Three lower bounds compared for a linear rotor in an axial field

(a) A linear rotor has H = L² + V with V = cos θ + 2 cos²θ, in units of its rotational constant. E₀ is its lowest energy. Bound E₀ by a solvable potential, by a factorization and by Temple's inequality.
(b) As in (a), with V = 2 cos θ + 2 cos²θ.

Bounds are rounded outwards (lower ones down, upper ones up), and energy variances are rounded up. Gaps, percentages and ratios of misses come from the rounded numbers as printed.

(a) The ground state has no node, so work among functions of θ alone. Here ∇²ψ = ψ″ + ψ′ cot θ, with weight sin θ. With c = cos θ ∈ [−1, 1], V = 2c² + c.

Without V, level n is n(n + 1). Since
  V + 1/8 = 2c² + c + 1/8 = 2(c + 1/4)² ≥ 0
min–max gives E₀ ≥ −1/8.

For real W(θ), integrating ‖ψ′ + Wψ‖² by parts gives H = A†A + U, with A = d/dθ + W and U = V + div W − W², where div W = W′ + W cot θ. As A†A ≥ 0, E₀ ≥ inf U, and a number lies under U if the difference can be written with no negative term. With W = (bc + a) sin θ, U = b²c⁴ + 2abc³ + (a² − b² + 3b + 2)c² + (−2ab + 2a + 1)c − a² − b, and inf U is largest near a = −0.335 and b = −0.588. For W = (−7c/12 − 1/3) sin θ,
  div W = −7c²/4 − 2c/3 + 7/12 and W² = −49c⁴/144 − 7c³/18 + 11c²/48 + 7c/18 + 1/9
  U = 49c⁴/144 + 7c³/18 + c²/48 − c/18 + 17/36
  U − 23/50 = (49/144)(c² + 4c/7 − 1/6)² + (5/216)(c + 1/5)² + 239/129600 ≥ 0
so E₀ ≥ 23/50 = 0.46.

Let E₁ be the next level in this sector. Without V, level n is n(n + 1). Since
  V + 1/8 = 2c² + c + 1/8 = 2(c + 1/4)² ≥ 0
min–max gives E₁ ≥ 2 − 1/8 = 15/8. If E₁ ≥ ρ, then (H − E₀)(H − ρ) ≥ 0, so a state of mean energy η < ρ and variance σ² gives Temple's bounds η − σ²/(ρ − η) ≤ E₀ ≤ η.

For ψ = 1 − c/4 − c²/4, (H − 1)ψ = −c⁴/2 − 3c³/4 + c²/2 + 3c/4 − 1/2. Averaging over the normalized measure, ⟨cⁿ⁺²⟩/⟨cⁿ⟩ = (n + 1)/(n + 3) and odd moments vanish, so ⟨c²⟩ = 1/3, ⟨c⁴⟩ = 1/5, ⟨c⁶⟩ = 1/7 and ⟨c⁸⟩ = 1/9. Then
  ‖ψ‖² = ⟨c⁴/16 + c³/8 − 7c²/16 − c/2 + 1⟩ = 1/80 − 7/48 + 1 = 13/15
  (ψ, (H − 1)ψ) = ⟨c⁶/8 + 5c⁵/16 − 7c⁴/16 − 17c³/16 + 7c²/16 + 7c/8 − 1/2⟩ = 1/56 − 7/80 + 7/48 − 1/2 = −89/210
  ‖(H − 1)ψ‖² = ⟨c⁸/4 + 3c⁷/4 + c⁶/16 − 3c⁵/2 − 3c⁴/8 + 3c³/2 + c²/16 − 3c/4 + 1/4⟩ = 1/36 + 1/112 − 3/40 + 1/48 + 1/4 = 293/1260
so η = 1 + (−89/210)/(13/15) = 93/182 and σ² = (293/1260)/(13/15) − (89/182)² = 725/24843. Thus E₀ ≥ 93/182 − (725/24843)/(15/8 − 93/182) = 2917/5958 > 0.4895.

So 0.4895 ≤ E₀ ≤ 0.5110, a gap of 3.4% of the zero-point energy (0.630). Numerically (uncertified) E₀ ≈ 0.50469. On the same scale the lower bounds −0.1250, 0.4600 and 0.4895 miss it by 100%, 7.1% and 2.4%, and the upper by 1.0%. Here Temple's inequality comes 0.04469/0.01519 ≈ 2.9 times closer than the factorization.

(b) With c = cos θ ∈ [−1, 1], V = 2c² + 2c.

Without V, level n is n(n + 1). Since
  V + 1/2 = 2c² + 2c + 1/2 = 2(c + 1/2)² ≥ 0
min–max gives E₀ ≥ −1/2.

With W = (bc + a) sin θ, U = b²c⁴ + 2abc³ + (a² − b² + 3b + 2)c² + (−2ab + 2a + 2)c − a² − b, and inf U is largest near a = −0.629 and b = −0.552. For W = (−14c/25 − 16/25) sin θ,
  div W = −42c²/25 − 32c/25 + 14/25 and W² = −196c⁴/625 − 448c³/625 − 12c²/125 + 448c/625 + 256/625
  U = 196c⁴/625 + 448c³/625 + 52c²/125 + 2c/625 + 94/625
  U − 3/20 = (196/625)c²(c + 8/7)² + (4/625)(c + 1/4)² ≥ 0
so E₀ ≥ 3/20 = 0.15.

Without V, level n is n(n + 1). Since
  V + 1/2 = 2c² + 2c + 1/2 = 2(c + 1/2)² ≥ 0
min–max gives E₁ ≥ 2 − 1/2 = 3/2.

For ψ = 1 − 2c/3, Hψ = −4c³/3 + 2c²/3 + 2c/3. Averaging over the normalized measure, ⟨cⁿ⁺²⟩/⟨cⁿ⟩ = (n + 1)/(n + 3) and odd moments vanish, so ⟨c²⟩ = 1/3, ⟨c⁴⟩ = 1/5 and ⟨c⁶⟩ = 1/7. Then
  ‖ψ‖² = ⟨4c²/9 − 4c/3 + 1⟩ = 4/27 + 1 = 31/27
  (ψ, Hψ) = ⟨8c⁴/9 − 16c³/9 + 2c²/9 + 2c/3⟩ = 8/45 + 2/27 = 34/135
  ‖Hψ‖² = ⟨16c⁶/9 − 16c⁵/9 − 4c⁴/3 + 8c³/9 + 4c²/9⟩ = 16/63 − 4/15 + 4/27 = 128/945
so η = (34/135)/(31/27) = 34/155 and σ² = (128/945)/(31/27) − (34/155)² < 0.0699. Thus E₀ ≥ 34/155 − 0.0699/(3/2 − 34/155) > 0.164.

So 0.164 ≤ E₀ ≤ 0.220, a gap of 7.9% of the zero-point energy (0.711). Numerically (uncertified) E₀ ≈ 0.2105. On the same scale the lower bounds −0.500, 0.150 and 0.164 miss it by 100%, 8.5% and 6.5%, and the upper by 1.3%. Here Temple's inequality comes 0.0605/0.0465 ≈ 1.3 times closer than the factorization.